Spin conditions in density-matrix bounds: 1H-1,2,3-triazole (C₂H₃N₃) with C1–H1 at 1.8 Å, (6e, 6o)

The model geometry is planar Cs, with these bond lengths in Å: C1–C2 1.37; C1–N3 1.35; C2–N1 1.35; N1–N2 1.33; N2–N3 1.27; C1–H1 1.07; C2–H2 1.07; N1–H3 1.01. Angles: N1–C2–C1 104°, N3–C1–C2 108°, H2–C2–C1 133°, H1–C1–C2 130°, H3–N1–C2 129°. From there C1–H1 is set to 1.8 Å, the pieces moving rigidly. H is the Coulomb Hamiltonian of 6 electrons in the 6 natural orbitals of a CASSCF/6-31G solution, averaged equally over ³A′ and ¹A′, with 15 inner orbitals (14 a′, 1 a″) kept full. This finite model is defined by its integrals in double precision, and its lower bounds say nothing about the continuum.

Orbitals (Cs labels; main atomic weights):
1 (a″): π(N2–N3, C1–N3); N3 2p 46%, C1 2p 35%
2 (a″): π(C1–C2, N2–N3); N2 2p 37%, C2 2p 35%
3 (a′): σ(C1–H1); H1 1s 47%, C1 2p 38%
4 (a′): σ*(C1–H1); H1 1s 52%, C1 2p 29%
5 (a″): π*(C–C, C–N, N–N); C2 2p 34%, N2 2p 28%, N1 2p 18%
6 (a″): π*(C–C, N–N, C–N); C1 2p 38%, N3 2p 36%

The determinant Φ with occupations |221100⟩ and unpaired spins up lies at −240.4059 hartree. E is H's lowest triplet eigenvalue, in millihartree (mEh) from there, and −E will be called the correlation energy. How much does each way of imposing the spin tighten the lower bound, and can the bounds order the triplet and the singlet of this H?

Energy bounds are rounded outwards (lower ones down, upper ones up), unless marked ≈. The gaps and percentages that follow come from the printed numbers.

⟨H⟩ is linear in the one- and two-electron density matrices (the moments), so its minimum under conditions that every state obeys is a lower bound, here certified in interval arithmetic. The minimizing moments are called the optimum. With annihilators a, occupations n = a†a and their total N, ⟨B†B⟩ ≥ 0 for any linear combination B of monomials aa (D), a†a† (Q) or a†a (G). For aaa (T1) or a†aa (T2), the three-electron terms cancel in ⟨B†B + BB†⟩ ≥ 0. T2′ is ⟨B†B + CC†⟩ ≥ 0, where C is of type a†aa and B adds single annihilators to it.

Full CI (93 ³A′ functions) gives a state Ψ with the leading weights |221100⟩ 0.881, |111111⟩ 0.030, |201120⟩ 0.027, |212010⟩ 0.015, |021102⟩ 0.014, |122001⟩ 0.0066 and occupations 1.917, 1.878, 1.025, 0.975, 0.115, 0.090. Ψ proves E ≤ −65.013 and is numerically exact, so a lower bound's gap to that is its own slack. The lowest singlet (¹A′, led by |222000⟩ 0.846, |220200⟩ 0.067) is at most −196.413, the lowest quintet (⁵A′, led by |211110⟩ 0.765, |121101⟩ 0.117) is at most 107.3 and the lowest septet (⁷A′, led by |111111⟩ 1.00) is at most 337.9.

With only ⟨X(N − 6)⟩ = 0, for X = 1 or a†a, every spin is admitted, so the singlet caps the bound at −196.413. ⟨X(S_z − 1)⟩ = 0 admits every S ≥ 1. ⟨S²⟩ = 2 on spin-averaged moments admits mixtures, such as 5/6 singlet and 1/6 septet (5/6×0 + 1/6×12 = 2). Those trial states give 5/6×(−196.413) + 1/6×337.9 ≈ −107.4, which is below E and caps that bound. One can also fix ⟨S²⟩ together with any S_z of the triplet. In the top component, S_z = 1, which is Ψ's and has 4 ↑ and 2 ↓ electrons, ⟨S₋S₊⟩ = 2 − 1×2 = 0, so ⟨XS₊⟩ = 0 as well.

Lower bounds on E, with gaps over the correlation energy:
imposed | moments | DQG | DQG+T1 | DQG+T1+T2′ | seconds | ⟨S²⟩ at DQG
no spin | 204 | −205.5 (216%) | −198.8 (206%) | −196.7 (203%) | 0.07/0.1/0.7 | 0.01
S², averaged | 204 | −139.0 (114%) | −112.8 (74%) | −110.9 (71%) | 0.07/0.2/0.6 | 2.00
S_z = 1 alone | 500 | −70.57 (8.5%) | −65.845 (1.3%) | −65.088 (0.12%) | 0.3/0.5/3.3 | 2.00
S², S_z = 0 | 500 | −139.0 (114%) | −112.8 (74%) | −110.9 (71%) | 0.3/0.5/2.7 | 2.00
S², S_z = 1, S₊ | 500 | −70.51 (8.5%) | −65.816 (1.2%) | −65.080 (0.10%) | 0.3/0.6/3.3 | 2.00

The top component closes 93% of the averaged DQG gap. In a true triplet, the projection theorem gives that component's n↑, n↓ = n/2 ± 1/2 ⟨s·S⟩ for an orbital with occupation n and spin s. At the DQG optima (uncertified):
orbital | n↑, n↓ in Ψ | top component | averaged n | averaged ⟨s·S⟩ | implied n↑, n↓
1 | 0.966, 0.951 | 0.962, 0.945 | 1.764 | 0.320 | 1.042, 0.722
2 | 0.950, 0.928 | 0.949, 0.908 | 1.750 | 0.332 | 1.041, 0.709
3 | 0.994, 0.030 | 0.992, 0.049 | 1.729 | 0.349 | 1.039, 0.690
4 | 0.969, 0.006 | 0.953, 0.008 | 0.276 | 0.354 | 0.315, −0.039
5 | 0.067, 0.048 | 0.086, 0.051 | 0.248 | 0.341 | 0.295, −0.047
6 | 0.054, 0.036 | 0.058, 0.039 | 0.234 | 0.305 | 0.270, −0.036
No triplet has n₁↑ = 1.042, n₂↑ = 1.041, n₃↑ = 1.039, n₄↓ = −0.039, n₅↓ = −0.047 or n₆↓ = −0.036.

Even in the top component, the DQG optimum violates T1, for example on orbitals 1 [π(N2–N3, C1–N3)], 2 [π(C1–C2, N2–N3)] and 6 [π*(C–C, N–N, C–N)]. Take B₁ = a₆↓a₂↓a₁↑ and B₂ = a₆↑a₂↓a₁↓ (braces are anticommutators).
rounded mean of | Ψ | DQG
{B₁†, B₁} = n₁↑n₂↓n₆↓ + (1−n₁↑)(1−n₂↓)(1−n₆↓) = 1 − n₁↑ − n₂↓ − n₆↓ + n₁↑n₂↓ + n₁↑n₆↓ + n₂↓n₆↓ | 0.007 | 0.003
{B₂†, B₂} = n₁↓n₂↓n₆↑ + (1−n₁↓)(1−n₂↓)(1−n₆↑) | 0.006 | 0.000
{B₁†, B₂} = [n₂↓ + (1−n₂↓)]a†₁↑a†₆↓a₆↑a₁↓ = a†₁↑a†₆↓a₆↑a₁↓ | 0.006 | 0.007
In the last column B₂ has a mean square of about zero, which by Cauchy–Schwarz leaves no room for such a cross term. For B = B₁ − B₂, ⟨B†B + BB†⟩ = 0.003 + 0.000 − 2×0.007 = −0.011, against 0.001 in Ψ. Alone, this 2×2 block gives E ≥ −70.31, closing 3.6% of the gap.

There too, the DQG optimum violates T2, for example on orbitals 1 [π(N2–N3, C1–N3)], 2 [π(C1–C2, N2–N3)], 3 [σ(C1–H1)], 4 [σ*(C1–H1)], 5 [π*(C–C, C–N, N–N)] and 6 [π*(C–C, N–N, C–N)]. Take B₁ = a†₃↓a₂↓a₁↓, B₂ = a†₄↑a₆↑a₁↓ and B₃ = a†₄↑a₅↓a₂↑, with {B₁†, B₃} = 0.
rounded mean of | Ψ | DQG
{B₁†, B₁} = n₁↓n₂↓(1−n₃↓) + (1−n₁↓)(1−n₂↓)n₃↓ = n₃↓ + n₁↓n₂↓ − n₁↓n₃↓ − n₂↓n₃↓ | 0.8863 | 0.8880
{B₂†, B₂} = n₁↓(1−n₄↑)n₆↑ + (1−n₁↓)n₄↑(1−n₆↑) | 0.0127 | 0.0123
{B₃†, B₃} = n₂↑(1−n₄↑)n₅↓ + (1−n₂↑)n₄↑(1−n₅↓) | 0.0105 | 0.0036
{B₁†, B₂} = [n₁↓ + (1−n₁↓)]a†₂↓a†₄↑a₆↑a₃↓ = a†₂↓a†₄↑a₆↑a₃↓ | 0.0570 | 0.1047
{B₂†, B₃} = [(1−n₄↑) + n₄↑]a†₁↓a†₆↑a₅↓a₂↑ = a†₁↓a†₆↑a₅↓a₂↑ | −0.0045 | −0.0062
For B = B₁ − 6B₂ − 5B₃, the last column gives ⟨B†B + BB†⟩ = 0.8880 + 36×0.0123 + 25×0.0036 − 12×0.1047 − 60×0.0062 = −0.2076, against 0.6520 in Ψ. Alone, this 3×3 block gives E ≥ −70.43, closing 1.5% of the gap.

With averaged moments, the DQG optimum violates T1, for example on orbitals 3 [σ(C1–H1)], 4 [σ*(C1–H1)] and 5 [π*(C–C, C–N, N–N)]. Take B₁ = a₅↑a₄↑a₃↓ and B₂ = a₅↓a₄↑a₃↑.
rounded mean of | averaged Ψ | DQG
{B₁†, B₁} = n₃↓n₄↑n₅↑ + (1−n₃↓)(1−n₄↑)(1−n₅↑) = 1 − n₃↓ − n₄↑ − n₅↑ + n₃↓n₄↑ + n₃↓n₅↑ + n₄↑n₅↑ | 0.161 | 0.021
{B₂†, B₂} = n₃↑n₄↑n₅↓ + (1−n₃↑)(1−n₄↑)(1−n₅↓) | 0.324 | 0.001
{B₁†, B₂} = [n₄↑ + (1−n₄↑)]a†₃↓a†₅↑a₅↓a₃↑ = a†₃↓a†₅↑a₅↓a₃↑ | −0.001 | 0.040
In the last column the cross term's size exceeds the Cauchy–Schwarz limit √(0.021×0.001) = 0.005. For B = B₁ − B₂, ⟨B†B + BB†⟩ = 0.021 + 0.001 − 2×0.040 = −0.058, against 0.487 in the averaged Ψ.

The singlet is bounded with averaged moments and ⟨S²⟩ = 0. With the top component's bounds and the two trial energies, that encloses its height above the triplet.
conditions | singlet ≥ | at least | at most
DQG | −205.11 | −205.11 − (−65.013) = −140.097 | −196.413 − (−70.51) = −125.903
DQG+T1 | −198.46 | −198.46 − (−65.013) = −133.447 | −196.413 − (−65.816) = −130.597
DQG+T1+T2′ | −196.665 | −196.665 − (−65.013) = −131.652 | −196.413 − (−65.080) = −131.333
DQG proves that the singlet is the lower of the two in these orbitals, and the last rung pins the splitting to a width of 0.319, or 0.24% of the trial energies' difference.